Stark shift of 4-hydroxyisoxazole at 100 kV/cm

Treat 4-hydroxyisoxazole (SMILES Oc1cnoc1), with the dihedral C(also bonded to H and O)–C–O–H near 180°, as a rigid rotor with principal axes a, b and c, ignoring nuclear spin and any torsion or inversion (whose tunnelling can average away a component of a real dipole). Its calculated dipole (B3LYP/def2-SVPD) is 2.87 D along the a axis and 0.87 D along the b axis. With no angular momentum about the field, a state is a function of the field's direction n = (x, y, z) in the frame (a, b, c). In GHz, with its rounded rotational constants, a coupling of 0.5034 per D·kV/cm and L = −i n×∇ on the unit sphere,

H = 9.52 L_x² + 3.58 L_y² + 2.6 L_z² − 144x − 44y.

Bound its lowest eigenvalue E, and how well 100 kV/cm orients the dipole. All claims are about this model, not about experiment.

Bounds, including derived ones and any figure marked "at least", are rounded outwards (lower ones down, upper ones up), and the field term's minimum is rounded down. Gaps and percentages come from the printed bounds.

The field term alone gives E ≥ −150.573. To use the kinetic energy, take Barta's bound E ≥ min Hψ/ψ with ψ = exp(k·n). The linear part of this local energy is (6.18k_x − 144)x + (12.12k_y − 44)y, when k_z = 0, and the rest is −9.52(n×k)_x² − 3.58(n×k)_y² − 2.6(n×k)_z². Cancelling the linear part, with k ≈ (23.3, 3.63, 0), proves E ≥ −2070, worse than before. The better choice k = (4, 1, 0) has

Hψ/ψ ≈ −119.28x − 31.88y − 2.6x² + 20.8xy − 41.6y² − 66.8z².

Add 66.81(x² + y² + z² − 1), which is zero, and complete the squares:

64.21(x + 0.162y − 0.9288)² + 23.53(y − 0.267)² + 0.01z² − 123.882.

Done in exact fractions, this gives E ≥ −123.89.

From above, k = (4.6, 1.2, 0) has |⟨n⟩| = coth 2|k| − 1/(2|k|) = 0.8948242, with |k| = 4.753946, and energy (0.8948242/4.753946)(3.09·4.6² + 6.06·1.2² − 144·4.6 − 44·1.2). Hence E ≤ −120.67.

For a convergent ladder, keep the spherical harmonics up to J, and within the rest replace the field term by its minimum, about −150.573. That lowers H and leaves only shell J + 1 coupled; higher shells lie above 2.6(J + 2)(J + 3) − 150.573. At J = 0 the coupled levels solve E = −144²/[3(−144.4 − E)] − 44²/[3(−138.5 − E)], the rest of shell 1 lies at −137.5, and the bound is the least of all these.

J | lower | Ritz (upper) | gap/|E| | time
0 | −185 | 0 | 153% | 5 ms
1 | −175 | −83 | 76% | 5 ms
2 | −159 | −109 | 41% | 5 ms
3 | −139 | −117 | 18% | 6 ms
4 | −123.4 | −120.1 | 2.7% | 7 ms
5 | −120.94 | −120.69 | 0.21% | 8 ms
6 | −120.789 | −120.771 | 0.015% | 10 ms
7 | −120.77964 | −120.77871 | 0.00077% | 20 ms
8 | −120.77924 | −120.77919 | 4.1×10⁻⁵% | 20 ms
9 | −120.77923 | −120.77922 | 8.3×10⁻⁶% | 20 ms

So the exponentials miss E by 2.6% from below and 0.090% from above, and the ladder passes them at J = 4 and J = 5. Second-order perturbation theory, −(144²/6.18 + 44²/12.12)/3 = −1172, is too low by at least 1000. Harmonic libration about the field, with quanta 27.98 and 35.08, gives half their sum less 150.573, or −119, too high by at least 1.7. Taken alone, the dipole along a gives [−115.78, −115.77] and the dipole along b gives [−24.424, −24.423]; their sum is too low by at least 19.

E is concave in the field, and its slope against the relative field is −√(144² + 44²)⟨cos⟩, for the angle between dipole and field. At 99 and 101 kV/cm it is at least −119.43171 and −122.12753, against at most −120.77922 midway. So (−119.43171 + 120.77922)/0.01 ≤ √(144² + 44²)⟨cos⟩ ≤ (−120.77922 + 122.12753)/0.01, and for 4-hydroxyisoxazole ⟨cos⟩ lies in [0.89492, 0.89546]. The last Ritz state has ⟨n⟩ = (0.867, 0.224, 0), uncertified, for a dipole along (0.956, 0.292, 0). The next eigenvalue of this H, 6.18 above E without a field, lies in [−87.43301, −87.43296] by the last row's matrices, which is 33.3462 to 33.3463 above it.

Gaps and ratios use the printed bounds unless stated. Intermediate decimals and uncertified values are each rounded from full precision. The comparisons with E use the table's best bounds, which are tighter than the worked exponentials'.